Local energies of the spin-½ Heisenberg double comb

Each cell n ∈ ℤ has spins aₙ, bₙ and cₙ of length ½ (ħ = 1), and

H = Σₙ [bₙ·bₙ₊₁ + 1.5 (aₙ·bₙ + bₙ·cₙ)].

Bound the ground-state energy per cell, e, by Barta's inequality with Jastrow functions.

Bounds are rounded outwards (lower ones down, upper ones and ⟨H⟩ up). Gaps come from the printed bounds.

Turning a₁, c₁, b₂, a₃, c₃, b₄, … by π about z leaves no positive off-diagonal element. The ground state is then nonnegative, so for any ψ > 0, e is an average of the local energy Hψ/ψ per cell over configurations, and at least its minimum. A pattern lists the sites in the order a₁, b₁, c₁, a₂, … and repeats.

For ψ = 1 the local energy is 1 on ↑↑↑, −0.5 on ↑↑↓, −2 on ↑↓↑, 0.25 on ↑↑↑↑↑↓, −2.25 on ↑↑↓↑↓↑ and −3 on ↑↓↑↓↑↓, and a search of all patterns finds nothing lower than −3.

For ψ = Πₙ u^(2 (aᶻₙbᶻₙ + bᶻₙcᶻₙ)) v^(2 cᶻₙaᶻₙ₊₁), lowering bᶻₙ and raising bᶻₙ₊₁ multiplies ψ by u^(−2aᶻₙ − 2cᶻₙ + 2aᶻₙ₊₁ + 2cᶻₙ₊₁); lowering aᶻₙ and raising bᶻₙ, by u^(2cᶻₙ) v^(−2cᶻₙ₋₁); lowering bᶻₙ and raising cᶻₙ, by u^(−2aᶻₙ) v^(2aᶻₙ₊₁) (with the values before the move).

pattern | local energy | at u = 5/7, v = 5/6
↑↑↑ | 1 | 1.0000
↑↑↓ | 0.25 − 0.75u⁻¹v | −0.6250
↑↓↑ | −0.5 − 1.5uv⁻¹ | −1.7857
↑↑↑↑↑↓ | 0.625 − 0.375u⁻¹v | 0.1875
↑↑↑↓↓↓ | 0.5 − 0.5u⁻⁴ | −1.4208
↑↑↓↑↓↑ | −0.625 − 0.375(u⁻¹v + uv⁻¹ + uv) − 0.5u² | −1.8622
↑↑↓↓↓↑ | −0.75 − 0.75u⁻¹v⁻¹ | −2.0100
↑↓↑↓↑↓ | −1 − 1.5uv − 0.5u⁴ | −2.02301

Each piece of the local energy depends on at most six consecutive spins, so a configuration is a path through overlapping words, and the lowest is a cycle. The table shows a few, including the lowest from a search of them all, the pattern ↑↓↑↓↑↓, so e ≥ −2.0231.

For ψ = Πₙ u^(2 (aᶻₙbᶻₙ + bᶻₙcᶻₙ)) v^(2 aᶻₙcᶻₙ) w^(2 bᶻₙbᶻₙ₊₁), lowering bᶻₙ and raising bᶻₙ₊₁ multiplies ψ by u^(−2aᶻₙ − 2cᶻₙ + 2aᶻₙ₊₁ + 2cᶻₙ₊₁) w^(−2bᶻₙ₋₁ + 2bᶻₙ₊₂); lowering aᶻₙ and raising bᶻₙ, by u^(2cᶻₙ) v^(−2cᶻₙ) w^(2bᶻₙ₋₁ + 2bᶻₙ₊₁); lowering bᶻₙ and raising cᶻₙ, by u^(−2aᶻₙ) v^(2aᶻₙ) w^(−2bᶻₙ₋₁ − 2bᶻₙ₊₁).

pattern | local energy | at u = 2/3, v = 6/5, w = 6/7
↑↑↑ | 1 | 1.0000
↑↑↓ | 0.25 − 0.75u⁻¹vw⁻² | −1.5875
↑↓↑ | −0.5 − 1.5uv⁻¹w⁻² | −1.6343
↑↑↑↑↑↓ | 0.625 − 0.375u⁻¹vw⁻² | −0.2938
↑↑↑↓↓↓ | 0.5 − 0.5u⁻⁴w² | −1.3597
↑↓↑↓↑↓ | −1 − 1.5uv⁻¹w² − 0.5u⁴w² | −1.6848
↑↑↓↑↓↓↓↓↑↓↑↑ | −0.75u⁻¹v − 0.25w⁻² | −1.6903

With words of ten spins, the search finds no cycle below the pattern ↑↑↓↑↓↓↓↓↑↓↑↑, so e ≥ −1.6903.

A matrix-product state of bond dimension 32 gives e ≤ −1.6057. Each row below optimizes one factor for every product of z components of its type and of even degree. Distances count places in the order above. The factors printed above were simplified, so a row of the same type can do better. A gap is the distance to −1.6057 as a fraction of |e| ≈ 1.6057.

products | factors | e ≥ | gap | some lowest patterns | ⟨H⟩ in ψ | time
pairs, distance ≤ 1 | 3 | −2.00001 | 25% | ↑↑↑↓↓↓, ↑↑↓↓↓↑, ↑↓↑↓↑↓ | −1.425 | 0.02 s
pairs, distance ≤ 2 | 6 | −1.857 | 16% | ↑↓↑, ↑↑↑↓↓↓, ↑↓↑↓↑↓ | −1.356 | 0.02 s
pairs, distance ≤ 3 | 9 | −1.673 | 4.2% | ↑↓↑, ↑↑↑↓↓↓, ↑↓↑↓↑↓ | −1.485 | 0.04 s
pairs, distance ≤ 4 | 12 | −1.67201 | 4.1% | ↑↓↑, ↑↑↑↓↓↓, ↑↓↑↓↑↓ | −1.484 | 0.1 s
pairs, distance ≤ 5 | 15 | −1.667 | 3.8% | ↑↓↑, ↑↑↑↓↓↓, ↑↓↑↓↑↓ | −1.505 | 0.7 s
degree ≤ 4, distance ≤ 3 | 12 | −1.671 | 4.1% | ↑↓↑, ↑↑↑↓↓↓, ↑↑↓↓↓↑ | −1.481 | 0.08 s
degree ≤ 4, distance ≤ 4 | 24 | −1.657 | 3.2% | ↑↓↑, ↑↑↑↓↓↓, ↑↓↑↑↓↓ | −1.506 | 0.8 s

So local energies and that state give −1.657 ≤ e ≤ −1.6057. The lower bound comes from the optimized factors of the row “degree ≤ 4, distance ≤ 4”, by a separate certificate that is not printed. For comparison, locally translation-invariant density matrices on eleven spins give e ≥ −1.6148 (1 s), a gap of 0.0091, which is 5.6 times narrower than the 0.0513 of local energies. Altogether, with those density matrices, −1.6148 ≤ e ≤ −1.6057.